Moment bounds for a linear bridge between formally e_g² and e_g³ ions

The cluster has five orbitals and seven electrons, with model parameters in eV:
- ion A: orbitals z² and x²−y² at ε = −5.4, with x²−y² raised by 0.3; U = 5, J = 0.8
- ligand L: orbital z at ε = 0; no interaction
- ion B: orbitals z² and x²−y² at ε = −7, with z² raised by 0.3; U = 5, J = 0.8
Each atom has Σ εᵢnᵢ + U Σ nᵢ↑nᵢ↓, plus Kanamori's (U − 5J/2)nᵢnⱼ − 2J Sᵢ·Sⱼ + J(c†ᵢ↑c†ᵢ↓cⱼ↓cⱼ↑ + h.c.) for each pair of its orbitals. The hopping −t Σσ (c†ᵢσ cⱼσ + h.c.) has t = 1.5 for A(z²)–L(z) and B(z²)–L(z).

E(S) is this finite model's lowest energy with total spin S, measured from −17.6 eV, the rounded minimum without hopping. Do high-degree operators on single atoms or bilinears between atoms give the better lower bound?

Bounds are rounded outwards (lower ones down, upper ones up). Gaps and percentages come from the printed numbers, and those marked ≤ are rounded up.

Writing n(s) for n electrons with spin s, the interacting atoms have these lowest energies at and near their fillings:
- A: 1(1/2) at −5.4; 2(0) at −6.354; 2(1) at −7.9; 3(1/2) at −4.9
- B: 2(0) at −9.554; 2(1) at −11.1; 3(1/2) at −9.7; 4(0) at −5.4

Without hopping, a lowest state has 2(1) on A, 2(0) on L and 3(1/2) on B, at −7.9 − 9.7. With it, numerical eigenvectors give E(1/2) ≤ −1.34816 and E(3/2) ≤ −0.98937. For certified lower bounds we minimize ⟨H⟩ over symmetric moments that make ⟨X†Y⟩ positive semidefinite for X and Y in one list for the whole cluster, in a state annihilated by Σnᵢ − 7, by the total Sᶻ − S and S⁺, and by operators that lead to an impossible sector. The list always has 1, c, c† and the bilinears within each atom.

One route adds the bilinears between atoms, which gives the D, Q and G conditions. The other makes each interacting atom's density matrix positive, and adds the spin-½ parts of its cubic operators c†cc and quintic ones c†c†ccc, with adjoints, in which just one orbital, a hopping one, appears an odd number of times. For example, with A's orbitals numbered in order, the commutator of c₁↑ with that atom's energy is −5.4c₁↑ + 5n₁↓c₁↑ + 2.6n₂↑c₁↑ + 3.4n₂↓c₁↑ − 0.8S⁻₂c₁↓ + 0.8c†₁↓c₂↓c₂↑. Spin dressing adds Sᶻc↑ + S⁻c↓, with an ion's spin and another atom's hopping electron.

constraints | moments for each S | seconds | E(1/2) ≥ | E(3/2) ≥ | gap/|E(1/2)|
atomic density matrices | 91, 91 | 0.3 | −2.089 | −1.0492 | 55%
those + cubic | 155, 155 | 0.4 | −1.4174 | −0.98938 | 5.1%
those + cubic + quintic | 283, 283 | 1.3 | −1.4040 | −0.98938 | 4.1%
DQG | 165, 165 | 0.5 | −1.34844 | −0.98938 | 0.021%
DQG + atomic density matrices | 175, 175 | 1.1 | −1.34844 | −0.98938 | 0.021%
both routes | 335, 335 | 1.9 | −1.34817 | −0.98938 | ≤0.01%
both + spin dressing | 421, 421 | 3.3 | −1.34817 | −0.98938 | ≤0.01%

For the doublet, which hopping takes down to −1.35 eV, DQG ends within 0.28 meV, while the atomic route leaves 55.84 meV. The trial states put the quartet 358.79 meV above the doublet, and the table proves at least 358.78 meV. These are some uncertified optimal moments for S = 1/2, each rounded on its own, where a hop is Σσ (c†c + h.c.).

mean of | first row | with cubic | DQG | last row | trial state, symmetrized
electrons in A(z²) | 1.185 | 1.134 | 1.256 | 1.256 | 1.256
electrons in A(x²−y²) | 1.252 | 1.207 | 1.000 | 1.000 | 1.000
electrons in L(z) | 1.563 | 1.634 | 1.656 | 1.656 | 1.656
electrons in B(z²) | 1.000 | 1.026 | 1.090 | 1.090 | 1.090
electrons in B(x²−y²) | 2.000 | 1.999 | 1.998 | 1.999 | 1.999
spin squared on A | 1.446 | 1.522 | 1.646 | 1.647 | 1.647
spin squared on B | 0.750 | 0.676 | 0.632 | 0.632 | 0.632
hop A(z²)–L(z) | 1.089 | 0.935 | 0.895 | 0.895 | 0.895
hop L(z)–B(z²) | 1.232 | 0.956 | 0.909 | 0.909 | 0.909
spin product of A and B | −0.557 | −0.652 | −0.687 | −0.687 | −0.687

Scaling every hopping changes the comparison as follows, leaving out S = 3/2 (within 1 meV throughout).

S | factor | E(S) ≤ | with cubic | gap | DQG | gap
1/2 | 0.25 | −0.0801 | −0.0879 | 9.7% | −0.0822 | 2.6%
1/2 | 0.5 | −0.32665 | −0.3535 | 8.2% | −0.32675 | 0.031%
1/2 | 2 | −4.77553 | −4.899 | 2.6% | −4.77554 | ≤0.01%
1/2 | 4 | −12.86452 | −12.9597 | 0.74% | −12.86453 | ≤0.01%